The hyperfine ground state of a trapped electron with 60 nuclei

A spin 1/2, S₁, has H = Σ A S₁·I (model values, MHz) with 6 × ³⁵Cl (I = 3/2, A = 50), 6 × ³⁹K (I = 3/2, A = 30), 8 × ¹⁹F (I = 1/2, A = 20), 8 × ³⁵Cl (I = 3/2, A = 12), 8 × ¹⁹F (I = 1/2, A = 4) and 24 × ¹⁹F (I = 1/2, A = 1). Bound the lowest energy E₀.

Bounds are rounded outwards (lower ones down, upper ones up), term by term in the sums for δ. Errors come from the printed bounds.

E₀ is at least the sum of the minima of H's parts, and for spins a ≤ b a dot product lies between −a(b+1) and ab. Nucleus by nucleus, E₀ ≥ −6×50×(1/2)×(3/2 + 1) − 6×30×(1/2)×(3/2 + 1) − 8×20×(1/2)×(1/2 + 1) − 8×12×(1/2)×(3/2 + 1) − 8×4×(1/2)×(1/2 + 1) − 24×1×(1/2)×(1/2 + 1) = −882.

Call the groups' total spins S₂ to S₇. A star of bonds has no sign problem, so by Perron–Frobenius the ground state has each at its largest size, K = 6×3/2 = 9 for S₂, 6×3/2 = 9 for S₃, 8×1/2 = 4 for S₄, 8×3/2 = 12 for S₅, 8×1/2 = 4 for S₆ and 24×1/2 = 12 for S₇. Lieb–Mattis gives its total spin, S = |9 + 9 + 4 + 12 + 4 + 12 − 1/2| = 99/2. The collinear state gives E₀ ≤ −(1/2)×(50×9 + 30×9 + 20×4 + 12×12 + 4×4 + 1×12) = −486, and group by group E₀ ≥ −50×(1/2)×(9 + 1) − 30×(1/2)×(9 + 1) − 20×(1/2)×(4 + 1) − 12×(1/2)×(12 + 1) − 4×(1/2)×(4 + 1) − 1×(1/2)×(12 + 1) = −544.5.

Slice the couplings into nested layers, each with one coupling to a sum of spins S(…):
  20 S₁·S₂ ≥ −20×(1/2)×(9 + 1) = −100
  10 S₁·S(2,3) ≥ −10×(1/2)×(18 + 1) = −95
  8 S₁·S(2,3,4) ≥ −8×(1/2)×(22 + 1) = −92
  8 S₁·S(2,3,4,5) ≥ −8×(1/2)×(34 + 1) = −140
  3 S₁·S(2…6) ≥ −3×(1/2)×(38 + 1) = −58.5
  S₁·S(2…7) ≥ −1×(1/2)×(50 + 1) = −25.5
So E₀ ≥ −511.

For spin 1/2 and A > 0 the ground state has every group up and the central spin down, mixed with single flip-flops. Its energy is −ΣAK/2 − δ, where the secular equation reads δ = Σ A²K/(2ΣAK + 2δ − A). Here 2ΣAK = 1944 and A²K = 50²×9 = 22500, 30²×9 = 8100, 20²×4 = 1600, 12²×12 = 1728, 4²×4 = 64, 1²×12 = 12. The right side falls with δ, so upper and lower bounds alternate, starting from half the largest A:
  δ ≤ 25 gives δ ≥ 22500/1944 + 8100/1964 + 1600/1974 + 1728/1982 + 64/1990 + 12/1993 ≥ 11.57 + 4.12 + 0.81 + 0.87 + 0.03 + 0.006 = 17.406
  δ ≥ 17.406 gives δ ≤ 22500/1928.812 + 8100/1948.812 + 1600/1958.812 + 1728/1966.812 + 64/1974.812 + 12/1977.812 ≤ 11.67 + 4.16 + 0.82 + 0.88 + 0.04 + 0.007 = 17.577
So E₀ ≥ −(1944/4 + 17.577) = −503.577, and E₀ ≤ −503.406.

From above, couple spins of sizes a and b to c (a ⊗ b → c), step by step. In a coupled state Sᵢ acts as gᵢS(X) (projection theorem), with g = 1 at first. Joining X to Y adds the energy G times the product S(X)·S(Y), where G = Σ A gᵢgⱼ over the bonds between them:
  Align S(2,3,4) to 22: g = 2/11 for spin 4 and 9/22 for spin 9.
  Align S(5,6,7) to 28: g = 1/7 for spin 4 and 3/7 for spin 12.
  S₁ with S(2,3,4), 1/2 ⊗ 22 → 43/2: product (483.75 − 0.75 − 506)/2 = −11.5, G = 50×(9/22) + 30×(9/22) + 20×(2/11) = 400/11, energy −4600/11; g scales by (0.75 − 11.5)/483.75 = −1/45 and 46/45.
  S(1,2,3,4) with S(5,6,7), 43/2 ⊗ 28 → 99/2: product (2499.75 − 483.75 − 812)/2 = 602, G = 12×(−1/45)×(3/7) + 4×(−1/45)×(1/7) + 1×(−1/45)×(3/7) = −43/315, energy −3698/45.
So E₀ ≤ −4600/11 − 3698/45 < −500.35, with S = 99/2.

Diagonalizing 7 states certifies −503.553 ≤ E₀ ≤ −503.552 MHz. Measured from the upper end, and relative to the 17.552 that it gains below the collinear state, the errors are 2156% for nuclei, 233% for groups, 42% for layers, 0.14% for δ's lower bound on E₀ and 18% for the coupled state. At total Sᶻ = 99/2, ⟨Sᶻ⟩ ≈ −0.482 for S₁, 8.988 for S₂, 8.996 for S₃, 3.999 for S₄, 11.999 for S₅, 4.000 for S₆ and 12.000 for S₇.